Sums of squares for a spin-½ chain of period two with XIZ, ZXZ, XZ and Z terms

Each cell n ∈ ℤ has two spins ½, with Pauli matrices (Xₙ, Yₙ, Zₙ) and (X′ₙ, Y′ₙ, Z′ₙ), and

H = Σₙ [XₙZₙ₊₁ − ZₙX′ₙZₙ₊₁ − 0.5 (X′ₙZₙ₊₁ + Z′ₙ)].

Bound the ground-state energy per cell, e, by writing H as a constant plus squares.

Bounds are rounded outwards (lower ones down, upper ones up). Gaps come from the printed numbers.

Term by term, e ≥ −3. Anticommuting terms do better, with a term shared among its translates where that helps: (−0.5X′₁Z₂ − 0.5Z′₁)² = 0.5 and (0.5X₁Z₂ − Z₁X′₁Z₂ + 0.5X₂Z₃)² = 1.5, so e ≥ −√0.5 − √1.5 ≥ −1.932.

A square A†A has a nonnegative mean, and a Pauli string's lies in [−1, 1]. Write ≃ for equality once summed over translates.
A = 12 + 2iY′₁ − 8Z′₁ − 5X′₁Z₂ − 5Z₁X′₁Z₂ has A†A = 262 + 50Z₁ − 32X′₁ − 192Z′₁ − 120X′₁Z₂ + 20Z′₁Z₂ − 120Z₁X′₁Z₂ + 20Z₁Z′₁Z₂.
B = 12 − iY′₁ + 6X₁Z₂ + 6X₂Z₃ − 9Z₁X′₁Z₂ has B†B = 298 + 144X₁Z₂ + 144X₂Z₃ − 216Z₁X′₁Z₂ − 18Z₁Z′₁Z₂ ≃ 298 + 288X₁Z₂ − 216Z₁X′₁Z₂ − 18Z₁Z′₁Z₂.
C = 9 − 2iY′₁ − 4Z₂ − 6X′₁Z₂ + 4X₂Z₃ has C†C = 153 + 48X′₁ − 72Z₂ − 108X′₁Z₂ − 24Z′₁Z₂ + 72X₂Z₃ ≃ 153 − 72Z₁ + 48X′₁ − 108X′₁Z₂ − 24Z′₁Z₂ + 72X₁Z₂.
The summand of H is then ≃ 0.0026 A†A + 0.00304 B†B + 0.00174 C†C − 1.85334 − 0.00472 Z₁ − 0.00032 X′₁ − 0.0008 Z′₁ − 0.00008 X′₁Z₂ − 0.01024 Z′₁Z₂ − 0.0008 X₁Z₂ − 0.03136 Z₁X′₁Z₂ + 0.00272 Z₁Z′₁Z₂, so e ≥ −1.90438, after subtracting the sizes of the leftover strings.

Matrix-product states of bond dimension χ give e ≤ −1.7890 (χ = 2), −1.79436 (χ = 4) and −1.79437 (χ = 8 to 32). From its unrounded means, the best has ⟨A†A⟩ = 11.5, ⟨B†B⟩ = 17.3 and ⟨C†C⟩ = 4.6. With their weights these contribute 0.030 + 0.053 + 0.008 = 0.091 to its excess of about 0.110 over −1.90438, and the leftover strings the rest. The best product state found has −1.76370, which puts the correlation energy at about 0.03067. Gaps to −1.79437 below are fractions of that.

A semidefinite program finds the best squares built from all strings, of limited length, in a window of sites (ordered 1, 1′, 2, …), with leftover terms of H bounded by their size:

most factors | most sites spanned | window | strings | e ≥ | gap | time
1 | 1 | 4 | 13 | −2.708 | 30× | 0.02 s
1 | 1 | 12 | 37 | −2.708 | 30× | 0.04 s
2 | 2 | 4 | 40 | −1.893 | 322% | 0.05 s
2 | 2 | 10 | 112 | −1.845 | 165% | 0.9 s
2 | 3 | 6 | 100 | −1.7974 | 9.9% | 0.5 s
3 | 3 | 4 | 112 | −1.872 | 253% | 0.3 s
3 | 3 | 6 | 208 | −1.7955 | 3.7% | 5 s
2 | 3 | 10 | 184 | −1.79532 | 3.1% | 7 s

So −1.79532 ≤ e ≤ −1.79437. The lower bound comes from the row (2, 3, 10), by a separate certificate that is not printed. The row (2, 3, 6) falls from −1.7974 to −1.806 when the squares may not use Zₙ anywhere, −1.805 without ZₙX′ₙ, −1.8014 without YₙZₙ₊₁, −1.7998 without Xₙ, −1.7993 without X′ₙ, −1.7988 without ZₙZₙ₊₁, −1.7987 without XₙZₙ₊₁ and −1.7980 without ZₙY′ₙ. Other strings, which it uses no more than these, were not tested.

uncertified mean | best row's optimum | trial state
XₙZₙ₊₁ | −0.383 | −0.379
ZₙX′ₙZₙ₊₁ | 0.770 | 0.773
X′ₙZₙ₊₁ | 0.829 | 0.834
Z′ₙ | 0.455 | 0.450
Zₙ | 0.875 | 0.882
X′ₙ | 0.840 | 0.849
Z′ₙZₙ₊₁ | 0.341 | 0.342
ZₙZ′ₙZₙ₊₁ | 0.250 | 0.254